From DQ towards DQG, one inequality at a time: H₂PF, (6e, 6o)

The model geometry is Cs, with these bond lengths in Å: P–F 1.62; each P–H 1.44. Angles: H1–P–H2 91°, H1–P–F 98°. H is the Coulomb Hamiltonian of 6 electrons in the 6 natural orbitals of a ¹A′ CASSCF/cc-pVDZ solution, with 10 inner orbitals (8 a′, 2 a″) kept full. This finite model is defined by its integrals in double precision, and its lower bounds say nothing about the continuum.

Orbitals (Cs labels; main atomic weights):
1 (a′): σ(P–F); F 2p 41%, P 3p 35%
2 (a′): σ(P–F, P–H); F 2p 34%, H 1s 30%, P 3p 30%
3 (a″): σ(P–H); H 1s 54%, P 3p 43%
4 (a′): σ*(P–F, P–H); H 1s 38%, P 3p 28%, P 3s 20%
5 (a″): σ*(P–H); P 3p 49%, H 1s 44%
6 (a′): σ*(P–F); P 3p 52%, H 1s 11%, non-valence 25%

The determinant Φ with occupations |222000⟩ lies at −441.3407 hartree. E is H's lowest singlet eigenvalue, in millihartree (mEh) from there, and −E will be called the correlation energy. Starting from the DQ lower bound, how much does each short violated inequality of type G buy?

Energy bounds are rounded outwards (lower ones down, upper ones up). The gaps and percentages that follow come from the printed numbers.

⟨H⟩ is linear in the one- and two-electron density matrices (the moments), so its minimum under conditions that every state obeys is a lower bound, here certified in interval arithmetic. The minimizing moments are called the optimum. With annihilators a, occupations n = a†a and their total N, ⟨B†B⟩ ≥ 0 for any linear combination B of monomials aa (D), a†a† (Q) or a†a (G). The moments are spin-invariant, and obey the sum rules ⟨X(N − 6)⟩ = ⟨XS_z⟩ = 0 for X = 1 or a†a.

Full CI (95 ¹A′ functions) gives a state Ψ with the leading weights |222000⟩ 0.968, |220020⟩ 0.0049, |112101⟩ 0.0048, |211110⟩ 0.0044, |121110⟩ 0.0032, |022200⟩ 0.0019 and occupations 1.982, 1.979, 1.975, 0.025, 0.023, 0.017. Ψ proves E ≤ −52.109 and is numerically exact, so a lower bound's gap to that is its own slack. DQ gives E ≥ −93.5, a gap of 79% of the correlation energy, and DQG gives E ≥ −53.783 (3.2%, in 0.05 s). Each step below finds a few monomials that expose a violation in the last optimum, imposes the condition on all their combinations (a small block of its matrix), and minimizes again. Progress is given as a share of the way from DQ to DQG. Moments are uncertified, and those of the DQ optimum include the occupations 1.971, 1.971, 1.971, 0.029, 0.029, 0.029.

Step 1. The optimum violates G on orbitals 1 [σ(P–F)] and 2 [σ(P–F, P–H)]. Take B₁ = a†₂↑a₁↓ and B₂ = a†₁↑a₂↓.
rounded mean of | Ψ | DQ
B₁†B₁ = n₁↓(1−n₂↑) = n₁↓ − n₁↓n₂↑ | 0.007 | −0.003
B₂†B₂ = (1−n₁↑)n₂↓ = n₂↓ − n₁↑n₂↓ | 0.006 | −0.003
B₁†B₂ = a†₁↓a₂↑a†₁↑a₂↓ = −a†₁↑a†₁↓a₂↓a₂↑ | −0.004 | −0.011
The last column's −0.003 for B₁ is already impossible, and the cross term makes it worse. For B = B₁ + B₂, ⟨B†B⟩ = −0.003 − 0.003 − 2×0.011 = −0.028, against 0.005 in Ψ. Then E ≥ −90.2, up by 3.3, and 8.3% of the way.

Step 2. The optimum violates G on orbitals 4 [σ*(P–F, P–H)] and 5 [σ*(P–H)]. Take B₁ = a†₄↑a₅↓ and B₂ = a†₅↑a₄↓.
rounded mean of | Ψ | after step 1
B₁†B₁ = (1−n₄↑)n₅↓ = n₅↓ − n₄↑n₅↓ | 0.007 | −0.001
B₂†B₂ = n₄↓(1−n₅↑) = n₄↓ − n₄↓n₅↑ | 0.008 | −0.001
B₁†B₂ = a†₅↓a₄↑a†₅↑a₄↓ = −a†₅↑a†₅↓a₄↓a₄↑ | −0.004 | −0.008
The last column's −0.001 for B₁ is already impossible, and the cross term makes it worse. For B = B₁ + B₂, ⟨B†B⟩ = −0.001 − 0.001 − 2×0.008 = −0.018, against 0.007 in Ψ. Then E ≥ −89.1, up by 1.1, and 11% of the way.

Step 3. The optimum violates G on orbitals 2 [σ(P–F, P–H)] and 3 [σ(P–H)]. Take B₁ = a†₂↑a₃↑ and B₂ = a†₃↓a₂↓.
rounded mean of | Ψ | after step 2
B₁†B₁ = (1−n₂↑)n₃↑ = n₃↑ − n₂↑n₃↑ | 0.010 | 0.000
B₂†B₂ = n₂↓(1−n₃↓) = n₂↓ − n₂↓n₃↓ | 0.012 | 0.000
B₁†B₂ = a†₃↑a₂↑a†₃↓a₂↓ = a†₃↑a†₃↓a₂↓a₂↑ | 0.004 | 0.009
In the last column B₁ has a mean square of about zero, which by Cauchy–Schwarz leaves no room for such a cross term. For B = B₁ − B₂, ⟨B†B⟩ = 0.000 + 0.000 − 2×0.009 = −0.018, against 0.014 in Ψ. Then E ≥ −88.2, up by 0.9, and 13% of the way.

Step 4. The optimum violates G on orbitals 1 [σ(P–F)], 2 [σ(P–F, P–H)], 4 [σ*(P–F, P–H)] and 6 [σ*(P–F)]. Take B₁ = a†₄↑a₁↑, B₂ = a†₂↑a₆↑ and B₃ = a†₂↓a₆↓.
rounded mean of | Ψ | after step 3
B₁†B₁ = n₁↑(1−n₄↑) = n₁↑ − n₁↑n₄↑ | 0.983 | 0.983
B₂†B₂ = (1−n₂↑)n₆↑ = n₆↑ − n₂↑n₆↑ | 0.004 | 0.010
B₃†B₃ = (1−n₂↓)n₆↓ = n₆↓ − n₂↓n₆↓ | 0.004 | 0.010
B₁†B₂ = a†₁↑a₄↑a†₂↑a₆↑ = a†₁↑a†₂↑a₆↑a₄↑ | −0.003 | −0.111
B₁†B₃ = a†₁↑a₄↑a†₂↓a₆↓ = a†₁↑a†₂↓a₆↓a₄↑ | −0.036 | −0.108
B₂†B₃ = a†₆↑a₂↑a†₂↓a₆↓ = −a†₂↓a†₆↑a₆↓a₂↑ | 0.000 | −0.003
For B = B₁ + 3B₂ + 3B₃, the last column gives ⟨B†B⟩ = 0.983 + 9×0.010 + 9×0.010 − 6×0.111 − 6×0.108 − 18×0.003 = −0.205, against 0.821 in Ψ. Then E ≥ −86.7, up by 1.5, and 17% of the way.

Step 5. The optimum violates G on orbitals 1 [σ(P–F)], 3 [σ(P–H)], 4 [σ*(P–F, P–H)] and 5 [σ*(P–H)]. Take B₁ = a†₅↑a₃↑, B₂ = a†₃↓a₅↓ and B₃ = a†₁↑a₄↑.
rounded mean of | Ψ | after step 4
B₁†B₁ = n₃↑(1−n₅↑) = n₃↑ − n₃↑n₅↑ | 0.984 | 0.984
B₂†B₂ = (1−n₃↓)n₅↓ = n₅↓ − n₃↓n₅↓ | 0.008 | 0.014
B₃†B₃ = (1−n₁↑)n₄↑ = n₄↑ − n₁↑n₄↑ | 0.004 | 0.014
B₁†B₂ = a†₃↑a₅↑a†₃↓a₅↓ = a†₃↑a†₃↓a₅↓a₅↑ | −0.070 | −0.130
B₁†B₃ = a†₃↑a₅↑a†₁↑a₄↑ = a†₁↑a†₃↑a₅↑a₄↑ | −0.002 | −0.100
B₂†B₃ = a†₅↓a₃↓a†₁↑a₄↑ = −a†₁↑a†₅↓a₄↑a₃↓ | 0.000 | 0.000
For B = B₁ + 4B₂ + 3B₃, the last column gives ⟨B†B⟩ = 0.984 + 16×0.014 + 9×0.014 − 8×0.130 − 6×0.100 + 24×0.000 = −0.306, against 0.576 in Ψ. Then E ≥ −85.0, up by 1.7, and 21% of the way.

Step 6. The optimum violates G on orbitals 4 [σ*(P–F, P–H)], 5 [σ*(P–H)] and 6 [σ*(P–F)]. Take B₁ = a†₄↑a₆↓ and B₂ = a†₅↑a₅↓.
rounded mean of | Ψ | after step 5
B₁†B₁ = (1−n₄↑)n₆↓ = n₆↓ − n₄↑n₆↓ | 0.005 | 0.002
B₂†B₂ = (1−n₅↑)n₅↓ = n₅↓ − n₅↑n₅↓ | 0.005 | 0.000
B₁†B₂ = a†₆↓a₄↑a†₅↑a₅↓ = −a†₅↑a†₆↓a₅↓a₄↑ | 0.002 | 0.006
In the last column B₂ has a mean square of about zero, which by Cauchy–Schwarz leaves no room for such a cross term. For B = B₁ − B₂, ⟨B†B⟩ = 0.002 + 0.000 − 2×0.006 = −0.010, against 0.006 in Ψ. Then E ≥ −84.0, up by 1.0, and 24% of the way.

Step 7. The optimum violates G on orbitals 2 [σ(P–F, P–H)], 3 [σ(P–H)], 5 [σ*(P–H)] and 6 [σ*(P–F)]. Take B₁ = a†₅↓a₃↓, B₂ = a†₃↑a₅↑ and B₃ = a†₂↑a₆↑.
rounded mean of | Ψ | after step 6
B₁†B₁ = n₃↓(1−n₅↓) = n₃↓ − n₃↓n₅↓ | 0.984 | 0.985
B₂†B₂ = (1−n₃↑)n₅↑ = n₅↑ − n₃↑n₅↑ | 0.008 | 0.014
B₃†B₃ = (1−n₂↑)n₆↑ = n₆↑ − n₂↑n₆↑ | 0.004 | 0.014
B₁†B₂ = a†₃↓a₅↓a†₃↑a₅↑ = a†₃↑a†₃↓a₅↓a₅↑ | −0.070 | −0.107
B₁†B₃ = a†₃↓a₅↓a†₂↑a₆↑ = −a†₂↑a†₃↓a₆↑a₅↓ | −0.022 | −0.099
B₂†B₃ = a†₅↑a₃↑a†₂↑a₆↑ = −a†₂↑a†₅↑a₆↑a₃↑ | 0.003 | −0.003
For B = B₁ + 4B₂ + 4B₃, the last column gives ⟨B†B⟩ = 0.985 + 16×0.014 + 16×0.014 − 8×0.107 − 8×0.099 − 32×0.003 = −0.311, against 0.536 in Ψ. Then E ≥ −83.4, up by 0.6, and 25% of the way.

Step 8. The optimum violates G on orbitals 4 [σ*(P–F, P–H)], 5 [σ*(P–H)] and 6 [σ*(P–F)]. Take B₁ = a†₅↑a₆↓ and B₂ = a†₅↑a₄↓.
rounded mean of | Ψ | after step 7
B₁†B₁ = (1−n₅↑)n₆↓ = n₆↓ − n₅↑n₆↓ | 0.007 | 0.004
B₂†B₂ = n₄↓(1−n₅↑) = n₄↓ − n₄↓n₅↑ | 0.008 | 0.001
B₁†B₂ = (1 − n₅↑)a†₆↓a₄↓ | 0.002 | 0.008
In the last column the cross term's size exceeds the Cauchy–Schwarz limit √(0.004×0.001) = 0.002. For B = B₁ − B₂, ⟨B†B⟩ = 0.004 + 0.001 − 2×0.008 = −0.011, against 0.011 in Ψ. Then E ≥ −82.7, up by 0.7, and 27% of the way.

Step 9. The optimum violates G on orbitals 4 [σ*(P–F, P–H)] and 5 [σ*(P–H)]. Take B₁ = a†₅↑a₅↓ and B₂ = a†₄↑a₄↓.
rounded mean of | Ψ | after step 8
B₁†B₁ = (1−n₅↑)n₅↓ = n₅↓ − n₅↑n₅↓ | 0.0049 | 0.0014
B₂†B₂ = (1−n₄↑)n₄↓ = n₄↓ − n₄↑n₄↓ | 0.0069 | 0.0012
B₁†B₂ = a†₅↓a₅↑a†₄↑a₄↓ = a†₄↑a†₅↓a₅↑a₄↓ | −0.0038 | −0.0049
In the last column the cross term's size exceeds the Cauchy–Schwarz limit √(0.0014×0.0012) = 0.0013. For B = B₁ + B₂, ⟨B†B⟩ = 0.0014 + 0.0012 − 2×0.0049 = −0.0072, against 0.0042 in Ψ. Then E ≥ −81.8, up by 0.9, and 29% of the way.

Step 10. The optimum violates G on orbitals 4 [σ*(P–F, P–H)] and 6 [σ*(P–F)]. Take B₁ = a†₄↑a₄↓ and B₂ = a†₆↑a₆↓.
rounded mean of | Ψ | after step 9
B₁†B₁ = (1−n₄↑)n₄↓ = n₄↓ − n₄↑n₄↓ | 0.0069 | 0.0019
B₂†B₂ = (1−n₆↑)n₆↓ = n₆↓ − n₆↑n₆↓ | 0.0043 | 0.0006
B₁†B₂ = a†₄↓a₄↑a†₆↑a₆↓ = a†₄↓a†₆↑a₆↓a₄↑ | −0.0031 | −0.0049
In the last column the cross term's size exceeds the Cauchy–Schwarz limit √(0.0019×0.0006) = 0.0011. For B = B₁ + B₂, ⟨B†B⟩ = 0.0019 + 0.0006 − 2×0.0049 = −0.0073, against 0.0050 in Ψ. Then E ≥ −81.3, up by 0.5, and 31% of the way.

Some later steps, taken in the same way:
step | type | the block's lowest eigenvalue | E ≥ | of the way | gap over −E
15 | G | −0.0023 | −78.9 | 37% | 51%
20 | G | −0.0025 | −76.7 | 42% | 47%
30 | G | −0.0014 | −74.2 | 49% | 42%
40 | G | −0.000084 | −73.8 | 50% | 42%

At step 10, withdrawing the block of step 1, 2, 3, 4, 5, 6, 7, 8, 9 or 10 would cost 1.2, 1.5, 0.5, 1.2, 1.1, 1.0, 0.2, 1.0, 1.0 or 0.5 mEh. After step 40, the whole matrix still has an eigenvalue of −0.19 in G.